Carrying a lower bound's operators from one geometry to the next: two C–H σ bonds of oxirane

Oxirane (C₂H₄O, SMILES C1CO1, with its heavy atoms numbered from the left). Bond lengths in Å: C2–H6, C2–H7 1.08. We keep 4 electrons in 4 atom-centred combinations of RHF/6-31G* orbitals, and freeze the other 20. They are 1 = sp(C2→H6), 2 = s(H6), 3 = sp(C2→H7), 4 = s(H7).

Let a_p and b_p remove an up and a down electron from orbital p, and E_pq = a_p†a_q + b_p†b_q. Then H = Σ h_pq E_pq + ½ Σ (pq|rs) (E_pq E_rs − δ_qr E_ps) is defined by these rounded integrals, with h_pq = h_qp and (pq|rs) = (qp|rs) = (rs|pq). Any others are set to zero. That can drop small repulsion integrals. With that and the rounding, this H is only a model of the active space. Energies are in millihartree.
h11 = −1986, h22 = −1511, h33 = −1986, h44 = −1511, h12 = −430, h13 = −148, h14 = −37, h23 = −37, h24 = −46, h34 = −430
(11|11) = 825, (11|22) = 504, (11|33) = 649, (11|44) = 372, (22|22) = 810, (22|33) = 372, (22|44) = 256, (33|33) = 825, (33|44) = 504, (44|44) = 810
(12|12) = 15, (13|13) = 62, (14|14) = 8, (23|23) = 8, (34|34) = 15
(11|12) = 7, (11|13) = 19, (11|14) = 26, (11|23) = 5, (11|24) = −4, (11|34) = −23, (22|12) = 26, (22|13) = 16, (22|14) = 16, (22|23) = −27, (22|24) = −5, (22|34) = −8, (33|12) = −23, (33|13) = 19, (33|14) = 5, (33|23) = 26, (33|24) = −4, (33|34) = 7, (44|12) = −8, (44|13) = 16, (44|14) = −27, (44|23) = 16, (44|24) = −5, (44|34) = 26
(12|13) = 5, (12|23) = −4, (13|14) = −7, (13|23) = −7, (13|34) = 5, (14|34) = −4

E₀ is the lowest energy of this finite-basis H for 4 electrons with total spin 0. ⟨H⟩ is linear in the moments γ_pq = ⟨E_pq⟩ and Γ(pq|rs) = ⟨E_pq E_rs⟩ − δ_qr γ_ps, the spin-free one- and two-electron reduced density matrices (RDMs). As H is real, we can take the state to be real, with γ_pq = γ_qp and Γ(pq|rs) = Γ(rs|pq) = Γ(qp|sr). Minimizing ⟨H⟩ over all values of the moments that meet a chosen set of necessary conditions is a semidefinite program, and gives a lower bound (the variational 2-RDM method, or bootstrap).

Our operators are the excitations E_pq, the triplet excitations M_pq = √6 b_p†a_q, the singlet pairs S_pq = b_q a_p + b_p a_q, the triplet pairs T_pq = √6 a_q a_p, the hole pairs S† and T†, and c_p = √2 a_p and c†. The square roots only clear fractions. Averaging a state over all directions of its spin leaves γ and Γ unchanged, so we always do so, for trial states too. Then γ and Γ determine the averages of our operators' products. Normal ordering gives
⟨M_pq†M_rs⟩ = 3δ_pr γ_qs − Γ(qp|rs) − 2Γ(qs|rp)
⟨S_pq†S_rs⟩ = Γ(pr|qs) + Γ(ps|qr)
⟨T_pq†T_rs⟩ = Γ(pr|qs) − Γ(ps|qr)
For holes, add 2δ_pq w_rs + 2δ_rs w_pq − δ_ps w_rq − δ_rq w_ps to each Γ(pq|rs), where w = δ − γ.

The N-representability conditions that we impose are:
- Sum rules, two for the number of electrons and one for the total spin: Σ γ_pp = 4, Σ_r Γ(pq|rr) = 3γ_pq and Σ_r Γ(pr|rq) = 0.
- Box bounds: 0 ≤ γ_pp ≤ 2, 0 ≤ Γ(pp|qq) ≤ 4, and any other γ is within ±1 and Γ within ±2.
- ⟨A†A⟩ ≥ 0 for each single operator A above.
- The square O†O has ⟨O†O⟩ ≥ 0 for every real combination O of the operators in a chosen basis, so that their moment matrix ⟨A†B⟩ is positive semidefinite. It has a block for each type of operator, and the constant 1 counts as type E. Complete blocks give the P (S, T), Q (S†, T†) and G (E, M) conditions.

This H is small enough to diagonalize, so we do that first. To make a trial state, we take the main kets of the exact lowest state, and optimize and round their amplitudes. This trial state, which we don't normalize, gives an upper bound. In its kets, pq creates the singlet pair a_p†b_q† + a_q†b_p†, and pp creates a_p†b_p†.
ψ = 50|12 34⟩ + 47|11 34⟩ + 47|12 33⟩ + 43|11 33⟩ + 37|11 44⟩ + 37|22 33⟩ + 36|12 44⟩ + 36|22 34⟩ + 24|22 44⟩ − |11 22⟩ − |11 24⟩ + |13 24⟩ − |24 33⟩ − |33 44⟩
Its energy is U ≈ −5843.029, and its correlation energy, counted from the determinant of its most occupied natural orbitals, is 30. The orbitals hold 1.11, 0.89, 1.11 and 0.89 electrons. By the gap we mean U minus the lower bound, and by a gain or loss a rise or fall of the lower bound. We also solve with complete blocks beforehand, and use that bound and E₀ to judge our progress and decide when to stop.

We start with these operators in the basis:
Complete blocks: E, M
The bound is then −5848.82.

At each step we look for single operators or small groups that would rule out the current minimizer, and shortlist them, mainly by cheap estimates that use ψ. We try each candidate by solving again, and keep the one that raises the bound most per operator. Those that we show or work through are picked afterwards: the winner, and a sample that favours large gains and violations. Choices are made before rounding, and ties or very near ties are broken arbitrarily. Gains, losses and computed bounds follow from the rounded gaps, so a very small gain or loss shows as zero. Moments, matrix entries, weights and other diagnostics are each rounded from unrounded values, so they can disagree in the last digits, or show as zero when small. Numbers are computed in floating point unless they are called proved. Proved bounds are rounded outwards, and the windows between them come from the printed numbers, as do percentages. By the minimizer we mean the optimal moments, taken near their analytic centre if they aren't unique.

The dual solution is a certificate: it writes ⟨H⟩ as the bound plus nonnegative terms, such as weighted squares. A term's slack is its value in ψ, so the slacks add up to the gap and show where the bound, or ψ, falls short. In a tight certificate, an operator's square can therefore have a large weight only if the operator nearly annihilates ψ. A certificate's split into squares isn't unique, so squares that we quote in different places can come from different splits. If a square averages to −v at the minimizer, forcing it up to zero should raise the bound by about kv²/2, where k is its stiffness. A new operator often gains more than that, since it allows other squares too. One extra solve gives the stiffness of every square: 1/k = gᵀ(∇²Φ)⁻¹g, where g is the gradient of that average with respect to the independent moments, and Φ = −μ Σ log det is the interior-point solver's barrier, summed over the blocks and scalar inequalities, at the central path's point with μ = gap/200.

Step 1. The gap is 5.79. We try 12 candidates, and show 4.
Slack in each block or other part of the certificate, leaving out any that rounds to zero: E 4.6, M 1.2.
(a) The minimizer has Γ(13|13) = −0.09 (0.00 in ψ; coefficient 62 in ⟨H⟩, counting every term with this moment). For A = S11†, B = S12† and C = S33†,
⟨A†A⟩ = 4 − 4γ11 + 2Γ(11|11) = 0.604
⟨A†B⟩ = −2γ12 + 2Γ(11|12) = −0.843, ⟨B†B⟩ = 2 − γ11 − γ22 + Γ(11|22) + Γ(12|21) = 1.18
⟨A†C⟩ = 2Γ(13|13) = −0.177, ⟨B†C⟩ = 2Γ(13|23) = 0.02, ⟨C†C⟩ = 4 − 4γ33 + 2Γ(33|33) = 0.60
So O = A + 0.7B + 0.3C has ⟨O†O⟩ = −0.042, against 0.055 in ψ.
Adding S11†, S12† and S33† would give the enlarged matrix the lowest eigenvalue −0.028, whose eigenvector's square has stiffness 5900, which suggests a gain of 2.3. They gain 2.31.
(b) The minimizer has Γ(24|24) = −0.088 (−0.01 in ψ; coefficient 0 in ⟨H⟩), Γ(22|22) = 0.30, Γ(23|24) = −0.010, Γ(33|44) = 0.590, Γ(34|43) = 0.590, Γ(34|44) = 0.422 and Γ(44|44) = 0.302. For O = S44 − 0.7 S34 + 0.3 S22,
⟨O†O⟩ = 2Γ(44|44) + 0.49[Γ(33|44) + Γ(34|43)] + 0.18Γ(22|22) − 2.8Γ(34|44) + 1.2Γ(24|24) − 0.84Γ(23|24) = 0.604 + 0.578 + 0.054 − 1.182 − 0.106 + 0.008 = −0.044, against 0.054 in ψ.
Adding S22, S34 and S44 would give eigenvalue −0.027 and stiffness 5500, so we expect 2.0. They gain 2.16.
Gains from other candidates: S12, S22 and S44 → 2.16; S11†, S33† and S34† → 2.31.
We keep S11†, S12† and S33†. The operator S12† + 1.1 S11† puts an electron into the bonding combination of s(H6) and sp(C2→H6), φ2 + 1.1φ1 (where φ_p is orbital p), which already holds 1.98 electrons. So its square averages to only 0.046 in ψ, against 1.2 for S12† alone. The new certificate has S12† in the square of S11† + 0.72 S12† + 0.09 S33†, with weight 122, and its cross terms with S12† supply −352 of the coefficient −860 of γ12 in ⟨H⟩.

Step 2. The gap is 3.48. We try 22 candidates, and show 8.
(a) The minimizer has Γ(14|23) = 0.05 (0.01 in ψ; coefficient 0 in ⟨H⟩). For A = T12 and B = T34,
⟨A†A⟩ = Γ(11|22) − Γ(12|21) = 0
⟨A†B⟩ = Γ(13|24) − Γ(14|23) = −0.0023, ⟨B†B⟩ = Γ(33|44) − Γ(34|43) = 0.0015
So O = A + 0.7B has ⟨O†O⟩ = −0.0025, against 0.00035 in ψ.
Adding T12 and T34 would give eigenvalue −0.0017 and stiffness 15000, so we expect 0.02. They gain 0.04.
(b) The minimizer has Γ(13|13) = −0.05 (0.00 in ψ; coefficient 62 in ⟨H⟩). For A = S33†, B = S34† and C = S11†,
⟨A†A⟩ = 4 − 4γ33 + 2Γ(33|33) = 0.615
⟨A†B⟩ = −2γ34 + 2Γ(33|34) = −0.846, ⟨B†B⟩ = 2 − γ33 − γ44 + Γ(33|44) + Γ(34|43) = 1.167
⟨A†C⟩ = 2Γ(13|13) = −0.094, ⟨B†C⟩ = 2Γ(13|14) = −0.016, ⟨C†C⟩ = 4 − 4γ11 + 2Γ(11|11) = 0.62
So O = A + 0.7B + 0.2C has ⟨O†O⟩ = −0.015, against 0.025 in ψ.
Adding S34† would give eigenvalue −0.016 and stiffness 5400, so we expect 0.69. It gains 0.70.
(c) The minimizer has Γ(13|13) = −0.047 (0.00 in ψ; coefficient 62 in ⟨H⟩), Γ(13|23) = 0.026 (0.001 in ψ; coefficient −14 in ⟨H⟩), Γ(11|11) = 0.5237, Γ(11|12) = 0.5524, Γ(11|22) = 0.583, Γ(12|21) = 0.583 and Γ(33|33) = 0.53. For O = S11 − 0.9 S12 + 0.13 S33,
⟨O†O⟩ = 2Γ(11|11) + 0.81[Γ(11|22) + Γ(12|21)] + 0.0338Γ(33|33) − 3.6Γ(11|12) + 0.52Γ(13|13) − 0.468Γ(13|23) = 1.0474 + 0.9445 + 0.0179 − 1.9886 − 0.0244 − 0.0122 = −0.0154, against 0.020 in ψ.
Adding S11, S12 and S33 would give eigenvalue −0.010 and stiffness 12000, so we expect 0.60. They gain 0.68.
Gains from other candidates: S12, S22 and S44 → 0.54; S22†, S34† and S44† → 1.34; S34† and S44† → 0.94; S44† → 0.05; T12† and T34† → 0.04.
We keep S34†, which puts a singlet pair into sp(C2→H7) and s(H7). The operator S34† + 1.1 S33† puts an electron into the bonding combination of s(H7) and sp(C2→H7), φ4 + 1.1φ3, which already holds 1.98 electrons. So its square averages to only 0.046 in ψ, against 1.2 for S34† alone. The new certificate has S34† in the square of S33† + 0.71 S34† + 0.32 S11† + 0.18 S12†, with weight 69, and its cross terms with S34† supply −197 of the coefficient −860 of γ34 in ⟨H⟩.

Step 3. The gap is 2.775. We try 14 candidates, and show 7.
Slack by part: E 1.64, M 0.50, S† 0.64.
Terms with most slack, taking at most one from each block: the square of E44 + 0.9 E33 + 0.32 E13 − 2 + … with weight 380 has 0.7; the square of S11† + S33† + 0.67 S12† + 0.67 S34† with weight 48 has 0.45.
The off-diagonal moments that lower the minimizer's energy most, relative to ψ, are Γ(13|13) = −0.031 (−0.005 in ψ; coefficient 62 in ⟨H⟩), Γ(13|31) = −0.621 (−0.612 in ψ; coefficient 62 in ⟨H⟩) and γ24 = −0.0019 (−0.0050 in ψ; coefficient −92 in ⟨H⟩).
add | lowest eigenvector of the enlarged matrix | eigenvalue −v | eigenvector's square in ψ | k | kv²/2 | gain
S11, S12, S33 | 0.7 S11 − 0.7 S12 + 0.05 S33 | −0.0019 | 0.0033 | 71000 | 0.13 | 0.138
S11, S33, S34 | 0.7 S33 − 0.7 S34 + 0.05 S11 | −0.0019 | 0.0033 | 71000 | 0.13 | 0.138
S22† | 0.6 S33† + 0.5 S22† + 0.5 S12† + 0.4 S34† + … | −0.0049 | 0.0030 | 5900 | 0.071 | 0.237
S22†, S44† | 0.5 S22† + 0.5 S44† + 0.5 S12† + 0.5 S34† + … | −0.019 | 0.0018 | 3400 | 0.61 | 0.633
S44† | 0.6 S11† + 0.5 S44† + 0.5 S34† + 0.4 S12† + … | −0.0049 | 0.0030 | 5900 | 0.071 | 0.237
T12, T34 | 0.7 T12 + 0.7 T34 | −0.0027 | 0.00021 | 27000 | 0.10 | 0.104
T12†, T34† | 0.7 T12† + 0.7 T34† | −0.0027 | 0.00021 | 27000 | 0.10 | 0.104
We keep S22† and S44†. The operator S22† + 1.1 S12† puts an electron into the bonding combination of s(H6) and sp(C2→H6), φ2 + 1.1φ1, which already holds 1.98 electrons. So its square averages to only 0.027 in ψ, against 1.1 for S22† alone. The new certificate has S22† in the square of S12† + 0.67 S22† + 0.51 S11† + 0.28 S44† + …, with weight 65, and its cross terms with S22† supply −175 of the coefficient −860 of γ12 in ⟨H⟩.

With 6 operators added, the gap is 2.142. We stop here, and accept this gap against the 1.115 that complete blocks would leave. We try removing each operator in turn, and drop E22, M11, M13, M14, M31 and M41, which add little. The gap is then 2.283.

The sum-of-squares certificate for the conditions that we chose, rounded to rational numbers and verified in exact arithmetic, proves E₀ ≥ −5845.312. These are some of its main squares:
weight | operator | slack
711 | E33 + 0.65 E44 + 0.47 E11 − 2.12 + … | 0.39
408 | E44 + 0.47 E34 − 0.37 E43 − 1.06 + … | 0.18
354 | E11 − 0.47 E12 + 0.37 E21 − 0.99 + … | 0.18
170 | M33 + 0.77 M44 + 0.27 M22 + 0.22 M43 + … | 0.16
The sum E33 + E44 counts the electrons in sp(C2→H7) and s(H7) together, and that number fluctuates much less than its parts: its variance is 0.0004 in ψ, against 0.41 for E33 alone.

With the trial state, we have proved −5845.312 ≤ E₀ ≤ −5843.029, a window of 2.283, or 7.6% of ψ's correlation energy. Our earlier diagonalization gave E₀ ≈ −5843.421, so the lower bound is off by 1.891 and the upper by 0.392.

The next geometry: two C–H σ bonds of oxirane with its C2–H6 and C2–H7 bonds stretched to 1.20 Å. We number each geometry's orbitals to match the last as well as we can, by their names, integrals and mean-field density, and carry each operator over by those numbers. H now has these integrals:
h11 = −1916, h22 = −1470, h33 = −1916, h44 = −1470, h12 = −356, h13 = −154, h14 = −28, h23 = −28, h24 = −36, h34 = −356
(11|11) = 804, (11|22) = 473, (11|33) = 626, (11|44) = 347, (22|22) = 781, (22|33) = 347, (22|44) = 237, (33|33) = 804, (33|44) = 473, (44|44) = 781
(12|12) = 13, (13|13) = 57, (14|14) = 6, (23|23) = 6, (34|34) = 13
(11|12) = 3, (11|13) = 19, (11|14) = 23, (11|23) = 3, (11|24) = −2, (11|34) = −22, (22|12) = 18, (22|13) = 15, (22|14) = 14, (22|23) = −24, (22|24) = −4, (22|34) = −7, (33|12) = −22, (33|13) = 19, (33|14) = 3, (33|23) = 23, (33|24) = −2, (33|34) = 3, (44|12) = −7, (44|13) = 15, (44|14) = −24, (44|23) = 14, (44|24) = −4, (44|34) = 18
(12|13) = 4, (12|23) = −3, (13|14) = −6, (13|23) = −6, (13|34) = 4, (14|34) = −3

As before, we first diagonalize H, solve with complete blocks, and make a trial state:
ψ = 100|12 34⟩ + 90|11 34⟩ + 90|12 33⟩ + 76|11 33⟩ + 70|11 44⟩ + 70|12 44⟩ + 70|22 33⟩ + 70|22 34⟩ + 46|22 44⟩ − 5|11 24⟩ − 5|24 33⟩ − 3|11 23⟩ + 3|13 24⟩ − 3|14 33⟩
Its energy is U ≈ −5492.235, and its correlation energy, counted from the determinant of its most occupied natural orbitals, is 36. The orbitals hold 1.09, 0.91, 1.09 and 0.91 electrons.

With the same 33 operators, the bound is −5495.007 and the gap is 2.772. This is what removing some of them would lose, for the last H and for this one:
operator | loss before | loss now
E11 | 17.94 | 27.6
E12 | 2.10 | 2.68
E21 | 1.31 | 1.55
E23 | 0.595 | 0.54
E41 | 2.29 | 2.56
M23 | 0.045 | 0.085
M43 | 0.366 | 0.47
S11† | 0.580 | 0.60
S34† | 1.01 | 1.10

We add nothing here, and accept this gap against the 1.215 that complete blocks would leave. We try removing each operator in turn, and drop M42, which adds little. The gap is then 2.802.

The sum-of-squares certificate for the conditions that we chose, rounded to rational numbers and verified in exact arithmetic, proves E₀ ≥ −5495.038. These are some of its main squares:
weight | operator | slack
710 | E33 + 0.66 E44 + 0.5 E11 − 2.16 + … | 0.20
383 | E44 + 0.45 E34 − 0.37 E43 − 1.07 + … | 0.14
274 | E11 − 0.44 E12 + 0.36 E21 − 0.99 + … | 0.19
113 | M33 + 0.73 M44 + 0.23 M43 − 0.11 M21 + … | 0.37
The sum E33 + E44 counts the electrons in sp(C2→H7) and s(H7) together, and that number fluctuates much less than its parts: its variance is 0.0013 in ψ, against 0.39 for E33 alone.

With the trial state, we have proved −5495.038 ≤ E₀ ≤ −5492.234, a window of 2.804, or 7.8% of ψ's correlation energy. Our earlier diagonalization gave E₀ ≈ −5492.683, so the lower bound is off by 2.355 and the upper by 0.449.

The next geometry: two C–H σ bonds of oxirane with its C2–H6 and C2–H7 bonds stretched to 1.65 Å. H now has these integrals:
h11 = −1683, h22 = −1302, h33 = −1683, h44 = −1302, h12 = −176, h13 = −155, h14 = −8, h23 = −8, h24 = −15, h34 = −176
(11|11) = 729, (11|22) = 376, (11|33) = 556, (11|44) = 275, (22|22) = 690, (22|33) = 275, (22|44) = 184, (33|33) = 729, (33|44) = 376, (44|44) = 690
(12|12) = 9, (13|13) = 46, (14|14) = 3, (23|23) = 3, (34|34) = 9
(11|12) = −6, (11|13) = 18, (11|14) = 13, (11|34) = −20, (22|13) = 10, (22|14) = 7, (22|23) = −14, (22|34) = −4, (33|12) = −20, (33|13) = 18, (33|23) = 13, (33|34) = −6, (44|12) = −4, (44|13) = 10, (44|14) = −14, (44|23) = 7
(13|14) = −4, (13|23) = −4

As before, we first diagonalize H, solve with complete blocks, and make a trial state:
ψ = 100|12 34⟩ + 72|11 34⟩ + 72|12 33⟩ + 63|12 44⟩ + 63|22 34⟩ + 53|11 44⟩ + 53|22 33⟩ + 46|11 33⟩ + 33|22 44⟩ − 21|11 24⟩ − 21|24 33⟩ − 12|11 23⟩ + 12|14 22⟩ − 12|14 33⟩ + 12|23 44⟩ + 8|13 22⟩ + 8|13 44⟩ − 2|13 24⟩
Its energy is U ≈ −4495.439, and its correlation energy, counted from the determinant of its most occupied natural orbitals, is 67. The orbitals hold 1.04, 0.96, 1.04 and 0.96 electrons.

With the same 32 operators, the bound is −4502.99 and the gap is 7.55. This is what removing some of them would lose, for the last H and for this one:
operator | loss before | loss now
E11 | 35.9 | 82.1
E31 | 8.37 | 23.3
E42 | 1.53 | 1.67
E43 | 2.15 | 11.17
E44 | 16.84 | 85.1
M44 | 0.51 | 0.24
S12† | 1.16 | 1.54
S33† | 0.73 | 1.59

Step 1. The gap is 7.55. We try 22 candidates, and show 10.
Slack by part: E 5.8, M 0.6, S† 1.2.
Terms with most slack: the square of E31 − 0.69 E14 + 0.62 E13 + 0.49 E41 + … with weight 41 has 3.2; the square of S34† + 0.9 S44† + 0.77 S33† + 0.73 S12† + … with weight 13 has 1.0.
(a) The minimizer has Γ(13|13) = −0.06 (0.02 in ψ; coefficient 46 in ⟨H⟩) and γ13 = 0.211 (0.189 in ψ; coefficient −310 in ⟨H⟩). For A = S33†, B = S44†, C = S13† and D = S11†,
⟨A†A⟩ = 4 − 4γ33 + 2Γ(33|33) = 0.554
⟨A†B⟩ = 2Γ(34|34) = 0.553, ⟨B†B⟩ = 4 − 4γ44 + 2Γ(44|44) = 0.66
⟨A†C⟩ = −2γ13 + 2Γ(13|33) = −0.213, ⟨B†C⟩ = 2Γ(14|34) = 0.032, ⟨C†C⟩ = 2 − γ11 − γ33 + Γ(11|33) + Γ(13|31) = 0.47
⟨A†D⟩ = 2Γ(13|13) = −0.12, ⟨B†D⟩ = 2Γ(14|14) = −0.06, ⟨C†D⟩ = −2γ13 + 2Γ(11|13) = −0.21, ⟨D†D⟩ = 4 − 4γ11 + 2Γ(11|11) = 0.58
So O = A − 0.8B + 0.6C + 0.3D has ⟨O†O⟩ = −0.092, against 0.051 in ψ.
Adding S13† would give eigenvalue −0.10 and stiffness 900, so we expect 4.5. It gains 2.64.
(b) The minimizer has Γ(33|44) = 0.714 (0.697 in ψ) and Γ(13|43) = 0.104 (0.092 in ψ; coefficient 0 in ⟨H⟩). For A = M34, B = M44 and C = M13,
⟨A†A⟩ = 3γ44 − 2Γ(33|44) − Γ(34|43) = 0.800
⟨A†B⟩ = −3Γ(34|44) = −1.252, ⟨B†B⟩ = 3γ44 − 3Γ(44|44) = 2.118
⟨A†C⟩ = −3Γ(13|43) = −0.313, ⟨B†C⟩ = −Γ(13|44) − 2Γ(14|43) = −0.034, ⟨C†C⟩ = 3γ33 − 2Γ(11|33) − Γ(13|31) = 1.55
So O = A + 0.6B + 0.2C has ⟨O†O⟩ = −0.011, against 0.016 in ψ.
Adding M13 would give eigenvalue −0.039 and stiffness 340, so we expect 0.26. It gains 0.60.
Gains from other candidates: M13, M14 and M31 → 1.97; M13 and M31 → 1.50; M13 and M41 → 0.91; M14 → 0.85; M41 → 0.30; S23† → 1.55; T12, T23 and T34 → 0.55; T12†, T14† and T34† → 0.55.
We keep S13†, which puts a singlet pair into sp(C2→H6) and sp(C2→H7).

Step 2. The gap is 4.91. We try 22 candidates.
Terms with most slack: the square of E44 + 0.97 E13 + 0.8 E31 − 0.8 E32 + … with weight 16 has 1.8; the square of S11† + 0.91 S33† + 0.86 S12† + 0.63 S34† + … with weight 19 has 0.6.
Off the diagonal, the energy is lowered most by γ13 = 0.196 (0.189 in ψ; coefficient −310 in ⟨H⟩), Γ(13|13) = −0.03 (0.02 in ψ; coefficient 46 in ⟨H⟩) and Γ(22|23) = 0.008 (−0.001 in ψ; coefficient −28 in ⟨H⟩).
As a check, we then solve for each operator not yet in block M, with these gains: M11 → 0.00; M13 → 0.15; M14 → 0.23; M31 → 0.34; M41 → 0.25; M42 → 0.07.
And for each not yet in block S†: S14† → 0.09; S23† → 0.03; S24† → 0.07.
The best of these is also the best of our candidates. We keep M31, which moves an electron from sp(C2→H6) to sp(C2→H7) and flips its spin.

Step 3. The gap is 4.57. We try 21 candidates, and show 7.
(a) The minimizer has Γ(12|23) = −0.115 (−0.097 in ψ; coefficient 0 in ⟨H⟩) and Γ(12|21) = 0.6458 (0.6431 in ψ; coefficient 9 in ⟨H⟩). For A = T12 and B = T23,
⟨A†A⟩ = Γ(11|22) − Γ(12|21) = 0.0557
⟨A†B⟩ = Γ(12|23) − Γ(13|22) = −0.301, ⟨B†B⟩ = Γ(22|33) − Γ(23|32) = 1.54
So O = A + 0.2B has ⟨O†O⟩ = −0.0031, against 0.0014 in ψ.
Adding T12 and T23 would give eigenvalue −0.0030 and stiffness 4200, so we expect 0.02. They gain 0.02.
(b) The minimizer has Γ(13|43) = 0.103 (0.092 in ψ; coefficient 0 in ⟨H⟩) and Γ(33|44) = 0.702 (0.697 in ψ). For A = M34, B = M44 and C = M13,
⟨A†A⟩ = 3γ44 − 2Γ(33|44) − Γ(34|43) = 0.829
⟨A†B⟩ = −3Γ(34|44) = −1.2675, ⟨B†B⟩ = 3γ44 − 3Γ(44|44) = 2.082
⟨A†C⟩ = −3Γ(13|43) = −0.309, ⟨B†C⟩ = −Γ(13|44) − 2Γ(14|43) = −0.021, ⟨C†C⟩ = 3γ33 − 2Γ(11|33) − Γ(13|31) = 1.57
So O = A + 0.6B + 0.2C has ⟨O†O⟩ = −0.0083, against 0.016 in ψ.
Adding M13 would give eigenvalue −0.022 and stiffness 860, so we expect 0.21. It gains 0.48.
Gains from other candidates: M13 and M41 → 0.88; M14 → 0.28; M41 and M42 → 0.32; S14† → 0.26; T14†, T23† and T34† → 0.07.
We keep M13, which moves an electron from sp(C2→H7) to sp(C2→H6) and flips its spin. The new certificate has M13 in the square of M44 + 0.79 M33 − 0.43 M12 − 0.3 M22 + 0.17 M13 + …, with weight 31, and its cross terms with M13 supply 3.2 of the coefficient 20 of Γ(13|22) in ⟨H⟩.

Step 4. The gap is 4.09. We try 16 candidates, and show 9.
Slack by part: E 2.78, M 0.46, S† 0.85.
add | eigenvector | −v | in ψ | k | kv²/2 | gain
M11, M41, M42 | 0.5 M12 + 0.4 M41 − 0.4 M11 + 0.4 M34 + … | −0.048 | 0.019 | 210 | 0.24 | 0.54
M14 | 0.4 M14 + 0.4 M43 + 0.4 M21 + 0.4 M34 + … | −0.042 | 0.032 | 240 | 0.21 | 0.18
M41 | 0.4 M34 + 0.4 M12 − 0.4 M43 + 0.3 M41 + … | −0.030 | 0.026 | 510 | 0.23 | 0.40
M42 | 0.7 M43 + 0.6 M33 − 0.3 M42 − 0.2 M32 + … | −0.016 | 0.019 | 500 | 0.06 | 0.14
S11, S34, S44 | 0.8 S44 − 0.5 S34 + 0.1 S11 | −0.010 | 0.018 | 3600 | 0.18 | 0.18
S33, S34, S44 | 0.7 S44 − 0.7 S34 + 0.3 S33 | −0.0063 | 0.0021 | 6600 | 0.13 | 0.12
S14†, S24† | 0.6 S11† + 0.4 S12† − 0.4 S24† − 0.4 S14† + … | −0.023 | 0.014 | 410 | 0.11 | 0.41
S24† | 0.7 S11† + 0.5 S13† + 0.4 S12† − 0.3 S24† + … | −0.015 | 0.015 | 1400 | 0.16 | 0.34
T12†, T14†, T23† | 0.9 T12† − 0.3 T23† + 0.1 T14† | −0.0021 | 0.0037 | 3400 | 0.01 | 0.00
We keep M41, which moves an electron from sp(C2→H6) to s(H7) and flips its spin.

In tables, O combines the new operators, and perhaps some already in the basis, so that its square has a negative average at the minimizer.

Steps 5 to 7, showing only what we keep:
step | gap | add | O | ⟨O†O⟩ | in ψ | gain
5 | 3.69 | S24† | S11† + 0.6 S13† + 0.55 S12† + 0.22 S33† − 0.2 S24† | −0.0044 | 0.020 | 0.16
6 | 3.53 | M42 | M21 − 0.7 M22 − 0.5 M42 + 0.3 M41 − 0.2 M24 − 0.2 M32 | −0.017 | 0.041 | 0.16
7 | 3.37 | S11, S12, S33, S34 | S11 + S33 − 0.7 S12 − 0.7 S34 | −0.14 | 0.17 | 0.44

With 10 operators added, the gap is 2.930. We stop here, and accept this gap against the 1.331 that complete blocks would leave. We try removing each operator in turn, but drop none.

The sum-of-squares certificate for the conditions that we chose, rounded to rational numbers and verified in exact arithmetic, proves E₀ ≥ −4498.370. These are some of its main squares:
weight | operator | slack
681 | E44 + 0.63 E33 + 0.41 E11 − 2.04 + … | 0.49
261 | E33 + 0.76 E11 − 0.33 E34 − 1.72 + … | 0.24
42 | M44 + 0.7 M33 + 0.33 M34 − 0.3 M12 + … | 0.19
29 | S33† + 0.88 S34† + 0.54 S13† + 0.53 S11† + … | 0.29
The sum E33 + E44 counts the electrons in sp(C2→H7) and s(H7) together, and that number fluctuates much less than its parts: its variance is 0.035 in ψ, against 0.31 for E44 alone.

With the trial state, we have proved −4498.370 ≤ E₀ ≤ −4495.439, a window of 2.931, or 4.4% of ψ's correlation energy. Our earlier diagonalization gave E₀ ≈ −4495.574, so the lower bound is off by 2.796 and the upper by 0.135.

Here is a summary, with the gap that each H has if we give it the final basis, or complete blocks:
C2–H6 in Å | gap at first | added | dropped | kept | gap then | with the final basis | with complete blocks
1.08 | 5.79 | 6 | 6 | 33 | 2.283 | 1.446 | 1.115
1.2 | 2.772 | 0 | 1 | 32 | 2.802 | 1.723 | 1.215
1.65 | 7.55 | 10 | 0 | 42 | 2.930 | 2.930 | 1.331